Magnetization steps of spins 1 on a sawtooth chain of 4 triangles

All 9 sites have spin s = 1. H = Σ J Sᵢ·Sⱼ over 12 bonds:
J = 2 on 1–2, 2–3, 3–4, 4–5, 5–6, 6–7, 7–8, 8–9
J = 1 on 1–3, 3–5, 5–7, 7–9
Bound the lowest energy E(S) of each total spin. With M the total Sᶻ, which M are provably the ground state's in H − hM?

Bounds on E(S) are rounded outwards (lower ones down, upper ones up). Gaps, steps and percentages come from the printed numbers.

The polarized state has E(9) = 8×2 + 4×1 = 20. A magnon Σ uᵢS⁻ᵢ lowers this by ε if εuᵢ = Σⱼ J sⱼ(uᵢ − uⱼ). Here Σⱼ J sⱼ is 3 on {1,9}, 4 on {2,4,6,8} and 6 on {3,5,7}, which leads to ε(ε − 8)³(ε² − 7ε + 9)(ε³ − 9ε² + 21ε − 8) = 0. The largest ε is 8 (3-fold). With each spin split into 2s spins 1/2, magnons are bosons whose hard cores and SᶻSᶻ repulsion (J > 0) only raise the energy, so E(9 − k) ≥ 20 − 8k, and ε is the saturation field. A mode with this ε has u = 1 on {2,4} and −2 on {3}, and 0 elsewhere. Another lives on {6,7,8}. No bond joins these sets, so the bound is attained for k ≤ 2, and M jumps by at least 2 at h = 8.

For S = 7, split H − 7M into solvable pieces, whose minima add up to a lower bound. S(A) sums the spins on the sites A, and a ⊗ b → c gives the sizes of two spins and of their sum. M′ is a piece's own M:
  S₁·S₂ − 2M′ is least at 1 ⊗ 1 → 1: −1 − 2×1 = −3; likewise S₈·S₉
  S₃·S(2,4) − 2M′ is least at 1 ⊗ 2 → 1: −3 − 2×1 = −5; likewise S₇·S(6,8)
  S₅·S(4,6) − 3M′ is least at 1 ⊗ 2 → 2: −1 − 3×2 = −7
  0.5 S(1,2,3)² − 3M′ is least at spin 2: 0.5×6 − 3×2 = −3; likewise S(7,8,9)²
  0.5 S(3,4,5)² − 2M′ is least at spin 1: 0.5×2 − 2×1 = −1; likewise S(5,6,7)²
Bonds in several pieces get their full J: 2×1 = 2 on 1–2, 2–3, 3–4, 4–5 (and bonds equivalent by symmetry). The pieces' fields total 3 + 2 = 5 on 1, 9; 3 + 2×2 = 7 on 2…8. The field missing on single spins costs at most 2×2×1 = 4. Subtract the squares' s(s+1) terms, 12. The sum is −2×3 − 2×5 − 7 − 2×3 − 2×1 − 4 − 12 = −47, so at M = S, E(S) ≥ −47 + 7S.

A moment bound minimizes ⟨H⟩ requiring only ⟨O†O⟩ ≥ 0 for spin polynomials O of a given degree (at degree 3, scalars and vectors on connected sites), and that S² acts as S(S+1) in the moments used. From degree 2 it also uses two facts about a sector's lowest state: ⟨[H, Sᵢ·Sⱼ×Sₖ]⟩ = 0, and ⟨[O, [H, O]]⟩ ≥ 0 for O = Σ c Sᵢ·Sⱼ. At S = 7 the sizes are 20 (<0.1 s), 366 (0.3 s) and 1134 (1 s) moments. Certified bounds on E(S), with the pieces retuned for each S:
S | multiplets | magnons ≥ | pieces ≥ | degree 1 ≥ | degree 2 ≥ | degree 3 ≥ | trial ≤
8 | 8 | 12.000 | 11.000 | 0.999 | 11.401 | 11.933 | 12.000
7 | 36 | 4.000 | 2.125 | −5.584 | 3.832 | 3.999 | 4.000
6 | 111 | −4.000 | −5.000 | −10.991 | −2.725 | −2.312 | −2.145
5 | 258 | −12.000 | −11.000 | −15.001 | −8.265 | −8.038 | −8.028
4 | 468 | −20.000 | −17.000 | −18.334 | −12.678 | −12.351 | −12.249
3 | 672 | −28.000 | −21.000 | −21.001 | −16.085 | −15.711 | −15.573
2 | 750 | −36.000 | −22.667 | −22.956 | −18.593 | −18.248 | −17.994
1 | 603 | −44.000 | −24.000 | −24.001 | −20.012 | −19.837 | −19.819
0 | 232 | −52.000 | −24.000 | −23.945 | −20.087 | −19.837 | −19.820

Relative to the spectrum's width, about 20 + 19.82 = 39.82, the worst gaps to the trial energies are 81% for magnons (at S = 0), 14% for pieces (at S = 3), 28% for degree 1 (at S = 8), 1.5% for degree 2 (at S = 2) and 0.64% for degree 3 (at S = 2).

M = S is lowest wherever its trial energy − hS is below the lower bound − hS′ of every other spin S′. That proves these steps below saturation:
  M = 1 between h = −19.819 + 19.837 = 0.018 and −18.248 + 19.819 = 1.571
  M = 2 between h = −17.994 + 19.837 = 1.843 and −15.711 + 17.994 = 2.283
  M = 3 between h = −15.573 + 18.248 = 2.675 and −12.351 + 15.573 = 3.222
  M = 4 between h = −12.249 + 15.711 = 3.462 and −8.038 + 12.249 = 4.211
  M = 5 between h = −8.028 + 12.351 = 4.323 and −2.312 + 8.028 = 5.716
  M = 6 between h = −2.145 + 8.038 = 5.893 and 4 + 2.145 = 6.145
  M = 7 between h = 4 + 2.312 = 6.312 and 12 − 4 = 8
The widest of these, at 7/9 of the full M, spans 21% of the saturation field. The table leaves M = 0 undecided.